Borromean windows of AAAAB and its parts, in Morse wells

Particles move in the three-dimensional continuum at zero total momentum, with H = Σkᵢpᵢ² + gΣxᵢⱼ v(rᵢⱼ), p = −i∇ and v(r) = 3 exp(−2r) − exp(−r). Here k = ħ²/2m is 1 for A and 1/3 for B, and x is 1.5 for AA and 1 for AB. Like particles are bosons. For AAA, AAB, AAAA, AAAB and AAAAB, numbered as written, bound the critical g above which H has negative spectrum. Which can be bound while none of their parts is?

Bounds are rounded outwards (lower ones down, upper ones up), which can only narrow a proved window. The table's ratios come from the printed bounds, and are also rounded outwards.

Counting nodes at zero energy shows that p² + gv first binds at g₀ ∈ [3.1332, 3.1333]. So a pair binds at g₀(kᵢ + kⱼ)/x, which is in [4.177, 4.178] for AA and [4.177, 4.178] for AB.
If the kinetic energy T is at least Σaᵢⱼpᵢⱼ², with each pᵢⱼ conjugate to rᵢⱼ, then H ≥ 0 for g ≤ g₀ min(a/x). The naive shares (kᵢ + kⱼ)/(number of bodies − 1) drop each pair's overall motion, and Hall and Post's (kᵢ + kⱼ)(mᵢ + mⱼ)/Σm do not. Better still, take a simplex with squared edges Dᵢⱼ, put (Dⱼₗ − Dᵢₗ)/2Dᵢⱼ of each spectator's pₗ into pᵢⱼ, match T whenever pᵢ = −pⱼ and the rest vanish, and tune D until a is nearly proportional to x. Shares and their equations are exact rationals, used unrounded, and decimals of a/x are rounded down. In the other direction, a trial state has negative energy above g = ⟨T⟩/⟨−Σxv⟩.

AAA. For AA, the naive a/x = 2/3 gives 2.088, and Hall and Post's 8/9 gives 2.785.

AAB. For AA and AB, the naive a/x = (2/3, 2/3) gives 2.088, and Hall and Post's (8/15, 16/15) gives only 1.671. Edges D₁₂ = 36 and D₁₃ = 29 give p₁₂ = (p₁ − p₂)/2 and p₁₃ = (p₁ − p₃)/2 − (7/58)p₂. Matching needs
a₁₂ + (648/841) a₁₃ = 2
(1/4) a₁₂ + (962/841) a₁₃ = 4/3
so T = (53/40) p₁₂² + (841/960) (p₁₃² + p₂₃²). Now a/x ≥ (0.8833, 0.8760), and nothing binds up to 2.744.

AAAA. For AA, the naive a/x = 4/9 gives 1.392, and Hall and Post's 2/3 gives 2.088.

AAAB. For AA and AB, the naive a/x = (4/9, 4/9) gives 1.392, and Hall and Post's (4/9, 8/9) gives 1.392. Edges D₁₂ = 34 and D₁₄ = 27 give p₁₂ = (p₁ − p₂)/2 and p₁₄ = (p₁ − p₄)/2 − (7/54)(p₂ + p₃). Matching needs
(3/2) a₁₂ + 0.7929 a₁₄ ≈ 2
(1/2) a₁₂ + 1.2743 a₁₄ ≈ 1.333
so T ≈ 0.9845 (p₁₂² + p₁₃² + p₂₃²) + 0.6600 (p₁₄² + p₂₄² + p₃₄²). Now a/x ≥ (0.6563, 0.6600), and nothing binds up to 2.056.

AAAAB. For AA and AB, the naive a/x = (1/3, 1/3) gives 1.044, and Hall and Post's (8/21, 16/21) gives 1.193. Edges D₁₂ = 24 and D₁₅ = 19 give p₁₂ = (p₁ − p₂)/2 and p₁₅ = (p₁ − p₅)/2 − (5/38)(p₂ + p₃ + p₄). Matching needs
2 a₁₂ + 0.7978 a₁₅ ≈ 2
(3/4) a₁₂ + 1.4072 a₁₅ ≈ 1.333
so T ≈ 0.79 (p₁₂² + p₁₃² + p₁₄² + p₂₃² + p₂₄² + p₃₄²) + 0.5265 (p₁₅² + p₂₅² + p₃₅² + p₄₅²). Now a/x ≥ (0.5266, 0.5264), and nothing binds up to 1.649.

Sums of correlated Gaussians (their number and time in brackets) give upper bounds. The last column is the critical g relative to the g at which one of the cluster's pairs first binds, so it is at most 1.
cluster | critical g ≥ | ≤, small basis | ≤, large basis | ratio
AAA | 2.785 | 3.357 (8, 0.6 s) | 3.335 (32, 7.1 s) | [0.666, 0.799]
AAB | 2.744 | 3.345 (8, 0.2 s) | 3.303 (32, 2.3 s) | [0.656, 0.791]
AAAA | 2.088 | 2.679 (6, 2.0 s) | 2.663 (28, 41 s) | [0.499, 0.638]
AAAB | 2.056 | 2.691 (6, 0.5 s) | 2.632 (28, 13 s) | [0.492, 0.631]
AAAAB | 1.649 | 2.190 (6, 4.0 s) | 2.174 (28, 88 s) | [0.394, 0.521]
AAA is bound with no bound part for 3.335 < g ≤ 4.177. AAB is bound with no bound part for 3.303 < g ≤ 4.177. AAAA is bound with no bound part for 2.663 < g ≤ 2.785. AAAB is bound with no bound part for 2.632 < g ≤ 2.744. AAAAB has negative spectrum before any pair does, but AAAB is only excluded up to 2.056, so which of them binds first is undecided.